Closed-walk bounds for the Γ-matrix Kitaev model on a five-coordinated tetragonal net, K = (3, 2, 1)

Spins 3/2, each with five anticommuting Hermitian matrices Γ that square to 1, sit on an infinite five-coordinated tetragonal net. Its 3D cell has eight sites (A1 to A8), and A8(1,0,0) is A8 shifted by (1,0,0) cells. Each cell's 20 bonds form three symmetry classes:
class 1, K₁ = 3: A1–A3, A1–A6, A2–A4, A2–A5, A3–A8, A4–A7, A5–A7, A6–A8 (making squares)
class 2, K₂ = 2: A1–A8(1,0,0), A2–A7(1,0,0), A3–A6(0,−1,0), A4–A5(0,−1,0) (making dimers)
class 3, K₃ = 1: A1–A2, A1–A2(−1,0,0), A3–A4(−1,0,1), A3–A4(−1,1,1), A5–A6(0,0,−1), A5–A6(0,−1,−1), A7–A8(0,−1,0), A7–A8(1,−1,0) (making chains)
A site uses a different Γ for each of its bonds in H = Σ K ΓᵢΓⱼ. Bound the ground-state energy per site, e, without assuming a flux sector.

Bounds are rounded outwards (lower ones down, upper ones up), and any percentage after “over” down. Gaps come from the printed bounds.

Kitaev's mapping turns H into free Majorana fermions with conserved bond signs uᵢⱼ = −uⱼᵢ = ±1. For the best signs, e = −⟨|ε|⟩/2, averaged over the eigenvalues ε of Mᵢⱼ = iKuᵢⱼ. Row sums show |ε| ≤ 10. The moments μₙ = ⟨εⁿ⟩ count closed walks, and odd loops cancel against their reverses. Let w₁, w₂, w₃ be the mean product of iu around these loops, from −1 (π flux) to 1:
w₁: A1–A3–A8–A6, two squares a cell
w₂: A1–A3–A6(0,−1,0)–A8(0,−1,0)–A7–A2(−1,0,0), four hexagons a cell
w₃: A1–A2–A7(1,0,0)–A8(1,−1,0)–A7–A2(−1,0,0), four hexagons a cell
With ΣK² = 24 at A1,
  μ₂ = 24
  μ₄ = 972 + 162w₁
  μ₆ = 46248 + 14580w₁ + 216w₂ + 24w₃
  μ₈ = 2402862 + 1067256w₁ + 33408w₂ + 4224w₃ + 59616v
where −1 ≤ v ≤ 1 averages the 174 further loops a cell that 8 steps can trace.

Cauchy–Schwarz gives e ≥ −√μ₂/2 ≥ −2.4495. An even polynomial that touches t = |ε| from above at 4 and 6 uses more:
  71424 + 9328t² − 128t⁴ + t⁶ − 48000t = (t − 4)²(t − 6)²(124 + 20t + t²) ≥ 0.
Averaging gives 48000⟨|ε|⟩ ≤ 217128 − 6156w₁ + 216w₂ + 24w₃, which is at most 223524, at w₁ = −1, w₂ = 1 and w₃ = 1. So e ≥ −18627/8000 > −2.3284.

For a trial sector, take u = 1 along each bond as listed, but −1 on A2–A4, A3–A8, A1–A8(1,0,0), A3–A4(−1,1,1), A7–A8(1,−1,0), A1(0,1,0)–A3(0,1,0), A5(0,1,0)–A7(0,1,0), A1(0,1,0)–A2(−1,1,0) and A5(0,1,0)–A6(0,1,−1), repeated by (1,1,0), (1,−1,0) and (0,0,1). Then w₁ = −1, w₂ = 1 and w₃ = −1, and this sector has μ₄ = 810 and μ₆ = 31860. Hölder's inequality gives e ≤ −√(μ₂³/μ₄)/2 ≤ −2.0655, and polynomials under |ε| of degree 8 and 32 give −2.2512 and −2.3081. An uncertified band sum is −2.3082.

Any even polynomial above |ε| on [0, 10] bounds e from below once every loop is given its worst flux. A linear program picks one of each degree, and Sturm's theorem checks it. The last two columns describe the uncertified optimum, and like the gap they use the loop relations.
degree | loop types | e ≥ | with loop relations | relative gap to −2.3081 | touches at t | w₁, w₂, w₃
2 | 0 | −2.4495 | −2.4495 | 6.1% | 4.9 | –
4 | 1 | −2.3927 | −2.3927 | 3.7% | 4.6, 10.0 | −1
6 | 3 | −2.3226 | −2.3226 | 0.63% | 3.3, 6.5 | −1, 1, 1
8 | 27 | −2.3226 | −2.3187 | 0.46% | 3.2, 6.4, 10.0 | −1, 1, 1
10 | 171 | −2.3226 | −2.3121 | 0.17% | 2.9, 5.8, 7.3 | −1, 1, 1
The 1934 loop relations at degree 10 are among the linear inequalities that follow when two loops' signs fix that of a third.

The best lower bound is the table's entry for degree 10 with loop relations, from a separate polynomial that isn't printed. So −2.3121 ≤ e ≤ −2.3081. At degree 10 with the loop relations, w₁ ≥ −0.95 would force e ≥ −2.3071, so over 97% of those squares have π flux. The 0.004 between the bounds is too wide for this energy argument to fix the sign of w₂ or w₃.